³³P in the d5/2–s1/2–d3/2 shell model with a contact force

³³P is modelled as seven protons and ten neutrons outside an inert ¹⁶O core, in the finite basis of the orbits 0d5/2, 1s1/2 and 0d3/2 at ε = 0, 0.9 and 5.1 MeV. They interact only through the contact force −C b³ δ(r₁ − r₂), for oscillator orbitals of length b, with C = 80 MeV. Bound the ground-state energy E, the lowest of 6,457 levels.

Bounds are rounded outwards (lower ones down, upper ones up). Gaps come from the printed numbers, and each set of other percentages is rounded to sum to 100%, counting any unlisted rest.

Diagonal elements of the interaction V, in MeV:
d5/2–d5/2, J = 0…5: −4.00, −2.17, −0.91, −1.22, −0.38, −1.90
d5/2–s1/2, J = 2, 3: −0.63, −1.59 (T = 0) and −0.95, 0 (T = 1)
d5/2–d3/2, J = 1…4: −4.80, −1.90, −0.99, −1.90 (T = 0) and 0, −0.46, 0, −1.52 (T = 1)
s1/2–s1/2, J = 0, 1: −3.25, −3.25
s1/2–d3/2, J = 1, 2: −1.59, −0.95 (T = 0) and 0, −0.63 (T = 1)
d3/2–d3/2, J = 0…3: −2.67, −1.60, −0.53, −1.60
Between J = 0 pairs in d5/2, s1/2, d3/2, V ≈ [−4.00, −1.37, −3.27; −1.37, −3.25, −1.12; −3.27, −1.12, −2.67].

Average over all determinants of protons (d5/2)⁶ (s1/2)¹, neutrons (d5/2)⁶ (s1/2)² (d3/2)². Pair counts times means of the unrounded V, isospin 0 then 1, are 21·(−1.7143) + 45·(−0.8000) for d5/2–d5/2, 9·(−1.1905) + 27·(−0.3968) for d5/2–s1/2, 6·(−2.0000) + 18·(−0.6667) for d5/2–d3/2, 1.5·(−3.2540) + 1.5·(−3.2540) for s1/2–s1/2, 1·(−1.1905) + 5·(−0.3968) for s1/2–d3/2 and 1·(−0.8889) for d3/2–d3/2. With Σε = 12.9, this centroid gives E ≤ −118.35.

H is the sum over 136 pairs of V + (ε₁ + ε₂)/16, whose lowest eigenvalues, with their (J, T), are at least −7.201 (0, 1), −7.194 (1, 0), −2.854 (3, 0) and −2.738 (2, 1). So E ≥ 136·(−7.201) ≥ −979.34. By Sasaki's bound one pair state holds at most (17 − 1)/2 = 8 pairs, so filling the multiplets gives E ≥ 24·(−7.201) + 24·(−7.194) + 56·(−2.854) + 32·(−2.738) ≥ −592.92.

Minimizing ⟨H⟩ over two-body density matrices that obey necessary conditions gives a lower bound. Coupled to good angular momentum, the matrix has 63 entries, with ⟨T²⟩ ≥ 15/4. D, Q and G require ⟨O†O⟩ ≥ 0 for O = aa, a†a† and a†a, and T1 and T2 require ⟨O†O + OO†⟩ ≥ 0 for a†a†a† and a†a†a, in blocks labelled by the rank and isospin of O. Where a row's optimum clearly violates a block not yet imposed, one is named. The last row gives up isospin averaging, to fix exactly Z = 7 valence protons.
conditions | blocks, largest size | E ≥ | gap | violated eigenvalue | time
D | 10, 5 | −979.29 | 10425% | G(1, 0): −11 | 20 ms
DQ | 20, 5 | −237.53 | 1357% | G(1, 0): −1.9 | 30 ms
DG | 22, 8 | −141.08 | 178% | Q(2, 0): −0.22 | 40 ms
DQG | 32, 8 | −137.00 | 128% | T2(3/2, 1/2): −0.17 | 50 ms
+T1 | 45, 22 | −136.96 | 128% | T2(3/2, 1/2): −0.15 | 0.1 s
+T2 | 60, 66 | −133.05 | 80% | – | 0.6 s
+sharp Z | 64, 130 | −130.44 | 48% | – | 13 s
From above, Hartree–Fock (0.1 s) gives −121.57 and diagonalization (6,457 states, 0.7 s) gives −126.53. So −130.44 ≤ E ≤ −126.53 MeV, with the lower bound from the +sharp Z row, whose own certificate isn't printed. Gaps to that upper bound are shares of 8.18 MeV, the trial state's gain below the centroid.

In the trial state, the DQG certificate's squares make up its gap of 10.47 MeV (G 76%, Q 24%). Of its 12 G blocks, these matter most. Listed, from unrounded values, are the lowest eigenvalue at the DQ optimum, the MeV lost if the block is dropped, its squares' value in the trial state, and the main transitions in its leading square.
block | eigenvalue | loss | value | transitions
(1, 0) | −1.94 | 19 | 1.11 | 70% d5/2→d5/2, 14% d3/2→d5/2, 11% s1/2→s1/2
(3, 0) | −1.94 | 5.8 | 0.83 | 44% d3/2→d5/2, 33% d5/2→d5/2, 17% d3/2→d3/2
(2, 0) | −1.53 | 4.4 | 1.82 | 46% s1/2→d5/2, 27% d3/2→s1/2, 21% d5/2→s1/2
(1, 1) | −0.39 | 1.5 | 3.58 | 43% d3/2→d5/2, 24% d5/2→d5/2, 16% s1/2→s1/2
(2, 1) | −0.30 | 0.20 | 0.55 | 27% s1/2→d5/2, 26% d3/2→d5/2, 24% d3/2→s1/2

The orbits' occupations (uncertified), and the number of pairs in the fullest J = 0 isotriplet, with I the total spin:
optimum | d5/2 | s1/2 | d3/2 | pairs | ⟨I²⟩
DQ | 9.08 | 3.02 | 4.90 | 22.16 | −189.5
DQG | 9.95 | 2.99 | 4.06 | 3.15 | 0.007
+T1 | 9.83 | 3.00 | 4.17 | 3.09 | 0.0
+T2 | 10.34 | 3.27 | 3.38 | 3.20 | 1.2
Hartree–Fock | 10.90 | 3.65 | 2.45 | 2.52 | 12.7
diagonalization | 10.93 | 2.95 | 3.13 | 3.09 | 0.8

The lowest level of each of these spins, with the same H, has these two lower bounds and upper bound:
I | DQG | +T2, proton number fixed exactly | E ≤
1/2 | −136.91 | −130.33 | −126.53
3/2 | −136.52 | −129.87 | −125.76
5/2 | −135.86 | −129.08 | −126.25
7/2 | −134.90 | −127.92 | −122.70
9/2 | −133.59 | −126.34 | −122.13
11/2 | −131.93 | −124.31 | −120.60
13/2 | −129.92 | −121.81 | −118.65
These figures can't order I = 3/2, 5/2 or 7/2 against I = 1/2. Above the I = 1/2 level, I = 9/2 lies at 0.19 to 8.20, I = 11/2 lies at 2.22 to 9.73 and I = 13/2 lies at 4.72 to 11.68 MeV.